Is there a gap in a qutrit chain with the moves 02 ↔ 21 and 10 ↔ 12?

Each site of an infinite chain has the states |0⟩, |1⟩, |2⟩, and H = Σhᵢ, where hᵢ acts on 2 consecutive sites as P₁ + P₂, with orthogonal projectors on
P₁: 2|02⟩ − |21⟩
P₂: |10⟩ − 2|12⟩
Bound Δ, the infimum of the positive spectrum over all finite defects and domain walls between zero-energy states.

All bounds are rounded outwards (lower ones down, upper ones up). The percentage width comes from the printed bounds, as does the percentage after “at least”, which is rounded down.

Up to period 3, the repeating patterns on which no term acts are 0, 1 and 2.

Upper bounds. H maps a finite defect in such patterns only to other shapes and positions of it, and any positive level among these is at least Δ (z is the Bloch phase per step, tried at ±1). A search of hundreds of defects for low levels gave these examples:
- …111 000… and …111 2 000… form a closed class, which stays in place. On it 5H = [[1,−2], [−2,4]]. Here there is 1 zero mode, and the next level is 1.
- …222 1 000…, …222 02 000…, …222 12 000… and …222 022 000… form a closed class, which stays in place. On it 5H = [[2,−2,−2,0], [−2,4,0,0], [−2,0,5,−2], [0,0,−2,4]]. Here there is 1 zero mode, and the next level is (5 − √5)/5 ≤ 0.5528.
- …000 2 111… only hops, in steps of 1. On it 5H = 5 − 2z − 2z⁻¹. At z = 1 this is 1/5.

On 3 sites, h₁+h₂ splits the strings on which it acts into connected classes:
002 021 211: [[4,−2,0], [−2,5,−2], [0,−2,1]]/5, eigenvalues 0, 3/5, 7/5
010 012 (and 3 more with this spectrum): [[1,−2], [−2,4]]/5, eigenvalues 0, 1
020 022 210 212: [[4,0,−2,0], [0,4,0,−2], [−2,0,2,−2], [0,−2,−2,5]]/5, characteristic polynomial x(x − 1)(5x² − 10x + 4), eigenvalues 0, (5 − √5)/5, 1, (5 + √5)/5
101 102 121 122: [[1,0,−2,0], [0,5,−2,−2], [−2,−2,5,0], [0,−2,0,4]]/5, characteristic polynomial x(x − 1)(25x² − 50x + 17), eigenvalues 0, (5 − 2√2)/5, 1, (5 + 2√2)/5

A short certificate, checked exactly, is M = 0.5{h₁,h₂} + 0.5{h₂,h₃} + {h₁,h₃} + ΣᵢΣ_P aᵢ(P) Pᵢ ≥ 0, where h = ΣP:
projector | a₁, a₂, a₃ | 1 − Σa
P₁ | 0.15, 0.4, 0.31 | 0.14
P₂ | 0.26, 0.47, 0.13 | 0.14
The anticommutators have total weight 1 at each distance up to 2, as in H², and farther terms commute and have products ≥ 0. So the translates of M add up to at most H² − 0.14H, and Δ ≥ 0.14.

Lower bounds. Let εₘ be the least nonzero level of m consecutive terms with open ends. Terms more than 1 apart commute, so their products are ≥ 0, and ‖h‖ ≤ 1. Squaring the block and adding its translates, as Knabe did, then gives Δ ≥ (mεₘ − 1)/(m − 1). Gosset and Mozgunov's weights j(m + 1 − j) on the terms give (ε₇ − 1/12) at m = 7. More flexibly, a semidefinite program makes Σᵢⱼhᵢhⱼ/(m − |i − j|) − γΣhᵢ/m + Y⊗1 − 1⊗Y ≥ 0 on the block, where Y acts on the excited states of m − 1 terms, within each class of strings that they connect. Over all translates Y cancels and only distant products are missing, so H² ≥ γH and Δ ≥ γ.
m | largest matrix | εₘ ≥ | in the class of | Knabe | Gosset–Mozgunov | unknowns in Y | γ | seconds
2 | 4 | 0.4343 | 101 | none | none | 2 | fails (≈ −0.013) | 0.01
3 | 8 | 0.3343 | 0201 | 0.00145 | 0.0476 | 19 | 0.184 | 0.07
4 | 16 | 0.2796 | 02002 | 0.0394 | 0.0947 | 128 | 0.199999 | 0.2
5 | 32 | 0.2536 | 020002 | 0.067 | 0.121 | – | not run | 0.04
6 | 64 | 0.2392 | 0200002 | 0.0870 | 0.136 | – | not run | 0.08
7 | 128 | 0.2303 | 02000002 | 0.102 | 0.146 | – | not run | 0.3

What mattered at m = 4. Each version of that inequality is limited by a worst block state (uncertified), whose products at distance 0, 1, … add up to about the best γ, in units of its energy. With Y = 0 it has 11, 41, 38, 10% of its energy on successive terms, whereas Y forces equal shares.
version | % of its energy in the leading parts of h | products by distance | γ
Y = 0 | P₁: 59, P₂: 41 | 1.0000, −0.9784, 0.0319, 0.0008 | 0.0542
no products beyond distance 1 | P₂: 52, P₁: 48 | 1.000, −0.872 | 0.128
full | P₁: 100 | 1.000, −0.800, ≈0, ≈0 | 0.199999

So 0.199999 ≤ Δ ≤ 1/5, a width of under 0.001% of the upper bound. The level ε₇ exceeds Δ by at least 15%.